A one-dimensional cluster A₂BC with contact forces

The real line holds two bosons A of mass 1, one particle B of mass 5 and one particle C of mass 5. H = Σpᵢ²/2mᵢ + Σgᵢⱼδ(xᵢ − xⱼ) over six pairs (ħ = 1), where g(AA) = 0, g(AB) = −2, g(AC) = 1 and g(BC) = −1. Is A₂BC stable, and where is the bottom E of its spectrum?

Decimal bounds are rounded outwards (lower ones down, upper ones up). Percentages come from the printed bounds.

A pair of reduced mass μ has the cusp exp(−κ|x|), with κ = −μg: κ(AA) = 0 × 1/2 = 0, κ(AB) = 2 × 5/6 = 5/3, κ(AC) = −1 × 5/6 = −5/6 and κ(BC) = 1 × 5/2 = 5/2. So AB is bound at −½ × 5/3 × 2 = −5/3 and BC is bound at −½ × 5/2 × 1 = −5/4.

Hall–Post: the internal kinetic energy is the sum of the pairs' relative ones with weights (mᵢ + mⱼ)/12, and each weight divides that pair's energy. Dropping the AC repulsion leaves E ≥ −2 × (5/3)/(1/2) − (5/4)/(5/6) = −49/6 ≥ −8.1667.

Barta: E is at least the least Hψ/ψ of any positive ψ. The product ψ of the six cusps cancels every δ, and decays in each gap at the rate a = Σκ of the pairs spanning it. With vᵢ = −∂ᵢ ln ψ/mᵢ, the six orderings up to reflection have
ordering | a | v | Hψ/ψ = −Σ½mv² | probability
AABC | 5/6, 5/3, 5/6 | −5/6, −5/6, 1/6, 1/6 | −25/72 − 25/72 − 5/72 − 5/72 = −5/6 | 7/16
AACB | 5/6, 5/3, 35/6 | −5/6, −5/6, −5/6, 7/6 | −25/72 − 25/72 − 125/72 − 245/72 = −35/6 | 1/16
ABAC | 5/6, 10/3, 5/6 | −5/6, −1/2, 5/2, 1/6 | −25/72 − 5/8 − 25/8 − 5/72 = −25/6 | 7/32
ABCA | 5/6, 10/3, 5/6 | −5/6, −1/2, 1/2, 5/6 | −25/72 − 5/8 − 5/8 − 25/72 = −35/18 | 7/32
ACAB | 5/6, 10/3, 35/6 | −5/6, −1/2, −5/2, 7/6 | −25/72 − 5/8 − 25/8 − 245/72 = −15/2 | 1/32
BAAC | 35/6, 10/3, 5/6 | −7/6, 5/2, 5/2, 1/6 | −245/72 − 25/8 − 25/8 − 5/72 = −175/18 | 1/32
The least value, in BAAC, proves E ≥ −175/18 ≥ −9.7223. The probabilities go as 1/Πa, and averaging gives E ≤ −125/48 ≤ −2.6041.

The v need not be a gradient. Squaring ∂ᵢ + mᵢvᵢ proves E ≥ −max Σ½mv² whenever the separation speeds of two neighbours, before and after their exchange, add up to at least −2g: 0 for AA, 4 for AB, −2 for AC and 2 for BC. The optimum rounds to this, with v reversed and negated in mirror images.
ordering | v | Σ½mv²
AABC | −1.72, −1.72, 0.2, 0.49 | 3.65865
AACB | 0, 0, −0.86, 0.85 | 3.65525
ABAC | −1.79, −0.05, 2.03, 0 | 3.66875
ABCA | −2, −0.38, 0.63, 0.71 | 3.6053
ACAB | −0.32, −0.46, −1.57, 0.83 | 3.5349
BAAC | −0.64, 1.62, 1.62, 0 | 3.6484
In ABAC, for instance, AB has 1.74 + 2.26 = 4 with BAAC, BA has 2.08 + 1.92 = 4 with AABC and AC has −2.03 + 0.08 = −1.95 with ABCA. Hence E ≥ −3.66875.

For an upper bound, let the rate in a gap depend freely on the two groups that it separates: a = 1.7 for A–ABC, 3.3 for B–A₂C, 0.01 for C–A₂B, 3.2 for A₂–BC and 1.7 for AB–AC.
ordering | probability, rounded to sum to 1 | v | Σ½mv² | contacts Σga
AABC | 0.2583 | −1.7, −1.5, 0.638, 0.002 | 3.588 | −6.4 − 0.01 = −6.41
AACB | 0.0008 | −1.7, −1.5, −0.02, 0.66 | 3.660 | 3.2 − 3.3 = −0.1
ABAC | 0.4862 | −1.7, 0, 1.69, 0.002 | 2.873 | −3.4 − 3.4 + 0.01 = −6.79
ABCA | 0.0028 | −1.7, 0, 0, 1.7 | 2.890 | −3.4 − 1.7 + 1.7 = −3.4
ACAB | 0.0015 | −1.7, 0, −1.6, 0.66 | 3.814 | 1.7 + 1.7 − 6.6 = −3.2
BAAC | 0.2504 | −0.66, 1.6, 1.69, 0.002 | 3.797 | −6.6 + 0.01 = −6.59
The unrounded entries give E ≤ −3.3304, and sums of 3, 8 and 24 such functions, with identical particles told apart and then symmetrized, give −3.3348, −3.3440 and −3.3465 (1.1 s).

Against E ≤ −3.3465, relative gaps are 144% for Hall–Post, 191% for Barta and 9.4% for the unrounded v, whose bound is −3.6600 (10 ms). Dropping the AC repulsion lowers that to −4.720.

The same bound on the fragments gives thresholds of at least −3.3569 for C + A₂B, at least −2.3345 for A + ABC, −5/3 for AB + AC, −5/4 for A₂ + BC and 0 for B + A₂C. The upper bound is not below the value for C + A₂B, so stability is left open.